Temple and Lehmann bounds for a sum of two powers in two dimensions, |m| = 1

In the continuum in two dimensions, H = −∇² + V(r) (ħ = 1, mass ½), with V(r) = r² − 0.2/r^(3/2). Bound the lowest level E with |m| = 1, using N-term polynomials in r times r^(3/2) e^(−1.5r) or in r² times r^(3/2) e^(−0.5r²) as reduced radial functions. Errors are relative to the kinetic energy.

Bounds are rounded outwards (lower ones down, upper ones up), and Temple's parameter ρ is rounded down. Errors and the gap come from the printed numbers.

Temple's bound, E ≥ ⟨H⟩ − σ²/(ρ − ⟨H⟩) with σ² = ⟨H²⟩ − ⟨H⟩², follows from (H − E)(H − ρ) ≥ 0. It needs a ρ above ⟨H⟩ and no higher than the rest of this sector's spectrum. Interval arithmetic shows V + 0.75/r² ≥ 379.117 + 0.0017132544/sinh²(0.052r) − 379.236 sech²(0.052r). That Pöschl–Teller potential, a constant plus α²s(s − 1)/sinh²(αr) − α²b(b + 1) sech²(αr) with α = 0.052, s = 1.44 and b = 374, adds −α²(b − s − 2n)² to that constant for n nodes. It therefore has its second level at 379.117 − (0.052·370.56)² ≈ 7.818, so take ρ = 7.8. For reference, node counting gives 3.814980 < E < 3.814981, with a kinetic energy near 2.07. The tables give the N-term Ritz upper bound, that state's variance and Temple bound, and Lehmann's lower bound. Brackets give errors from the middle of the node count's interval.

For u = r^(3/2) e^(−1.5r), Hu/u = −0.2/r^(3/2) + 4.5/r − 2.25 + r². ⟨1/r^(3/2)⟩ = 3√3 √π/8 ≈ 1.15124, ⟨1/r⟩ = 1 and ⟨r²⟩ = 20/9 ≈ 2.22222, so ⟨H⟩ ≈ 4.24197. The square is 0.04/r³ − 1.8/r^(5/2) + 20.25/r² + 0.9/r^(3/2) − 20.25/r + 5.0625 − 0.4√r + 9r − 4.5r² + r⁴, so ⟨H²⟩ ≈ 0.1800 − 4.1445 + 30.3750 + 1.0361 − 20.2500 + 5.0625 − 0.4477 + 12.0000 − 10.0000 + 10.3704 ≈ 24.1818 and σ² ≈ 6.187. Temple subtracts 6.187/3.558 ≈ 1.739.
With u normalized and ru added, the matrices of 1, H and H² are S ≈ [[1, 1.33333], [1.33333, 2.22222]], H ≈ [[4.24197, 5.75257], [5.75257, 12.1465]] and G ≈ [[24.1818, 29.1914], [29.1914, 92.4492]]. From the unrounded entries, Ritz's equation is λ² − 14.0241λ + 41.4746 ≈ 0. Lehmann's bound, the best Temple bound in the span, is the root below ρ of det(G − ρH − λ(H − ρS)), here λ² − 29.0665λ + 71.6955 ≈ 0.
N | Ritz | its σ² | its Temple bound | Lehmann
1 | 4.25 (21%) | 6.19 | 2.50 (64%) | 2.50 (64%)
2 | 4.24 (21%) | 6.53 | 2.40 (68%) | 2.72 (53%)
3 | 3.94 (6.0%) | 1.78 | 3.47 (17%) | 3.64 (8.5%)
4 | 3.842 (1.3%) | 1.10 | 3.56 (12%) | 3.725 (4.3%)
6 | 3.82561 (0.51%) | 0.3920 | 3.726 (4.3%) | 3.790 (1.2%)
8 | 3.8164 (0.069%) | 0.101 | 3.791 (1.2%) | 3.8077 (0.35%)
At N = 8 (70 ms), the Ritz state's innermost 1% of probability carries 72% of σ², and its outermost 1% carries 9%.

For u = r^(3/2) e^(−0.5r²), Hu/u = 4 − 0.2/r^(3/2). ⟨1/r^(3/2)⟩ ≈ 0.9064025, so ⟨H⟩ ≈ 3.8187195. The square is 0.04/r³ − 1.6/r^(3/2) + 16, so ⟨H²⟩ ≈ 0.0708982 − 1.4502440 + 16.0000000 ≈ 14.6206542 and σ² ≈ 0.038036. Temple subtracts 0.038036/3.9813 ≈ 0.009554.
Adding r²u gives S ≈ [[1, 2], [2, 6]], H ≈ [[3.81872, 7.7734], [7.7734, 31.4901]] and G ≈ [[14.6207, 30.7665], [30.7665, 187.521]]. From the unrounded entries, Ritz's equation is λ² − 11.654434λ + 29.913153 ≈ 0. Lehmann's is λ² − 13.20473λ + 35.79860 ≈ 0.
N | Ritz | its σ² | its Temple bound | Lehmann
1 | 3.81872 (0.18%) | 0.0380 | 3.8091 (0.28%) | 3.8091 (0.28%)
2 | 3.81642 (0.070%) | 0.0308 | 3.8086 (0.31%) | 3.8108 (0.20%)
3 | 3.81579 (0.039%) | 0.0266 | 3.8091 (0.28%) | 3.8109 (0.20%)
4 | 3.81552 (0.026%) | 0.0237 | 3.8095 (0.26%) | 3.8110 (0.19%)
6 | 3.81528 (0.014%) | 0.0201 | 3.8102 (0.23%) | 3.8113 (0.18%)
8 | 3.81518 (0.0096%) | 0.0177 | 3.8107 (0.21%) | 3.8116 (0.16%)
At N = 8 (60 ms), the Ritz state's innermost 1% of probability carries 88% of σ², and its outermost 1% carries 2%. The node count's ρ = 7.83 would take Lehmann's bound to 3.8138 (0.057%).

With ρ = 7.8, the tables give at best 3.8116 ≤ E ≤ 3.81518, a gap of 0.17%.